A quantum dot of 17 unit cubes in two layers

Layer 1:
· · A B ·
· · C D ·
E F G H ·
· · · · ·

Layer 2:
· · I J ·
· · K L ·
M · N O P
· · Q · ·

Layers are stacked along z, with x to the right and y up the page. Bound the lowest eigenvalue λ of the continuum −∇² in the union of A to Q, with ψ = 0 on its surface. Where is the coarse lower bound's slack?

Bounds are rounded outwards (lower ones down, upper ones up). Gaps come from the printed bounds.

Enlarging the dot lowers λ, so the enclosing 5×4×2 box gives λ ≥ π²(1/25 + 1/16 + 1/4) ≥ 3.479. The ball of the same volume 17, with a radius just under 1.5951, lies lower too (Faber–Krahn), so λ ≥ π²/1.5951² ≥ 3.879. Along a wall-to-wall chord of length ℓ, the kinetic energy is at least π²/ℓ² per unit probability. Summed over the axis-parallel chords through a point, 1/ℓ² is 1/16 + 1/9 + 1/4 = 61/144 in G, H and N; 1/9 + 1/9 + 1/4 = 17/36 in O; 1/16 + 1/4 + 1/4 = 9/16 in I and K; 1/9 + 1/4 + 1/4 = 11/18 in A, B, C, D, J and L; 1/16 + 1/4 + 1 = 21/16 in E; 1/16 + 1 + 1 = 33/16 in F and Q; and no less in M and P. So λ ≥ 61π²/144 ≥ 4.180.

A plane section, which costs at least its own lowest level (certified separately), can replace two of the chords. Each cube then pays for its section and for the chord normal to it.

normal | sections and their lower bounds | a cheapest cube | λ ≥
x | ACGIKNQ 3.49; BDHJLO 3.56; EM 12.33; F, P 19.73 | G: 3.49 + π²/16 | 4.10
y | EFGHMNOP 4.48; ABIJ, CDKL 4.93; Q 19.73 | N: 4.48 + π²/16 | 5.09
z | IJKLNOPQ 3.40; ABCDEFGH 3.47; M 19.73 | I: 3.40 + π²/4 | 5.86

The inscribed 2×3×2 box ABCDGHIJKLNO gives λ ≤ 11π²/18 ≤ 6.032. A better trial state mixes the normalized ground states of four boxes, each extended by zero: u₁ on ABCDGHIJKLNO (2×3×2, level 6.032), u₂ on EFGH (4×1×1, level 20.36), u₃ on IKNQ (1×4×1, level 20.36) and u₄ on NOP (3×1×1, level 20.84). Where they overlap, (∫uᵢuⱼ, ∫∇uᵢ·∇uⱼ) is (0.129, 0.540) for u₁u₂; (0.321, 1.79) for u₁u₃; (0.174, 0.812) for u₁u₄; (0.207, 2.41) for u₃u₄. These are rounded to the safe side, and ψ = 100u₁ + 2u₂ + u₃ + 2u₄ has ∫ψ² ≥ 10195.228 and ∫|∇ψ|² ≤ 61413.6, so λ ≤ 6.024.

Hersch's method gives each shared face its own number p, and adds p∫ψ² over that face to the energy on one side and −p∫ψ² on the other, which changes nothing in total. Each cube then separates into intervals with these Robin coefficients at their ends (∞ at walls), and λ is at least the lowest cube's level. The table gives each interval's two coefficients and its ground state, with rounded constants and coordinates measured within the cube, and adds up the exact levels, each rounded down.

cube | x ends: ground state | y | z | level ≥
A | (∞, −0.01): sin(1.56x) | (−0.64, ∞): sin(1.00(1−y)) | (∞, −0.01): sin(1.56z) | 2.447 + 1.005 + 2.447 = 5.899
B | (0.01, ∞): sin(1.58(1−x)) | (−0.67, ∞): sin(0.963(1−y)) | (∞, 0.01): sin(1.58z) | 2.487 + 0.927 + 2.487 = 5.901
C | (∞, 0.02): sin(1.58x) | (0.31, 0.64): cos(0.927y − 0.32) | (∞, 0.03): sin(1.59z) | 2.507 + 0.859 + 2.527 = 5.893
D | (−0.02, ∞): sin(1.56(1−x)) | (0.49, 0.67): cos(1.02y − 0.45) | (∞, −0.03): sin(1.55z) | 2.427 + 1.050 + 2.407 = 5.884
E | (∞, −3.24): sinh(3.23x) | (∞, ∞): sin(πy) | (∞, 3.72): sin(2.54z) | −10.433 + 9.869 + 6.462 = 5.898
F | (3.24, −3.72): cosh(3.72x + 1.3) | (∞, ∞): sin(πy) | (∞, ∞): sin(πz) | −13.841 + 9.869 + 9.869 = 5.897
G | (3.72, −0.02): sin(1.23x + 0.32) | (∞, −0.31): sin(1.34y) | (∞, 0.05): sin(1.60z) | 1.523 + 1.806 + 2.566 = 5.895
H | (0.02, ∞): sin(1.58(1−x)) | (∞, −0.49): sin(1.18y) | (∞, −0.22): sin(1.42z) | 2.507 + 1.382 + 2.007 = 5.896
I | (∞, 0.01): sin(1.58x) | (−0.67, ∞): sin(0.963(1−y)) | (0.01, ∞): sin(1.58(1−z)) | 2.487 + 0.927 + 2.487 = 5.901
J | (−0.01, ∞): sin(1.56(1−x)) | (−0.64, ∞): sin(1.00(1−y)) | (−0.01, ∞): sin(1.56(1−z)) | 2.447 + 1.005 + 2.447 = 5.899
K | (∞, −0.02): sin(1.56x) | (0.49, 0.67): cos(1.02y − 0.45) | (−0.03, ∞): sin(1.55(1−z)) | 2.427 + 1.050 + 2.407 = 5.884
L | (0.02, ∞): sin(1.58(1−x)) | (0.31, 0.64): cos(0.927y − 0.32) | (0.03, ∞): sin(1.59(1−z)) | 2.507 + 0.859 + 2.527 = 5.893
M | (∞, ∞): sin(πx) | (∞, ∞): sin(πy) | (−3.72, ∞): sinh(3.72(1−z)) | 9.869 + 9.869 − 13.806 = 5.932
N | (∞, 0.21): sin(1.69x) | (3.72, −0.49): sin(0.813y + 0.22) | (−0.05, ∞): sin(1.54(1−z)) | 2.870 + 0.661 + 2.366 = 5.897
O | (−0.21, 3.72): sin(1.10(1−x) + 0.29) | (∞, −0.31): sin(1.34y) | (0.22, ∞): sin(1.70(1−z)) | 1.199 + 1.806 + 2.888 = 5.893
P | (−3.72, ∞): sinh(3.72(1−x)) | (∞, ∞): sin(πy) | (∞, ∞): sin(πz) | −13.806 + 9.869 + 9.869 = 5.932
Q | (∞, ∞): sin(πx) | (∞, −3.72): sinh(3.72y) | (∞, ∞): sin(πz) | 9.869 − 13.806 + 9.869 = 5.932

Hence λ ≥ 5.884, set by D and K, which beats the planes' 5.86. Subdividing tightens this. Each row below uses the optimal p on its grid for the lower bound, and Rayleigh–Ritz with piecewise triquadratic functions for the upper one. Graded parts grow as 1:3:5 from both ends.

parts per side | numbers p | functions | lower | upper | gap/upper | time
1 | 25 | 55 | 5.893 | 6.024 | 2.2% | 8 ms
2 equal | 304 | 719 | 5.919 | 5.974 | 0.92% | 40 ms
4 equal | 2848 | 7135 | 5.940 | 5.966 | 0.44% | 0.6 s
4 graded | 2848 | 7135 | 5.948 | 5.965 | 0.28% | 0.6 s
6 graded | 10080 | 25775 | 5.9549 | 5.9630 | 0.14% | 6.7 s

With undivided cubes, the best p makes all 17 levels equal, and their Lagrange multipliers act as probabilities. On the best trial state the 17 inequalities have a total slack of 5.9630 − 5.893 ≈ 0.070. The shares, uncertified, are:

cube | multiplier | trial probability | slack
C | 14.8% | 15.0% | 3.1%
L | 14.8% | 15.0% | 2.8%
K | 14.5% | 14.9% | 0.3%
D | 14.5% | 14.8% | 0.4%
G | 6.4% | 5.7% | 30.6%
N | 6.2% | 5.6% | 23.2%
O | 6.4% | 5.6% | 27.9%
H | 5.3% | 5.2% | 1.7%
I, B (each) | 4.2% | 4.5% | 0.1%
A, J (each) | 4.2% | 4.5% | <0.1%
F | 0.1% | 0.1% | 3.6%
P | 0.1% | 0.1% | 3.5%
Q | 0.1% | <0.1% | 2.7%
the other two together | <0.1% | <0.1% | <0.1%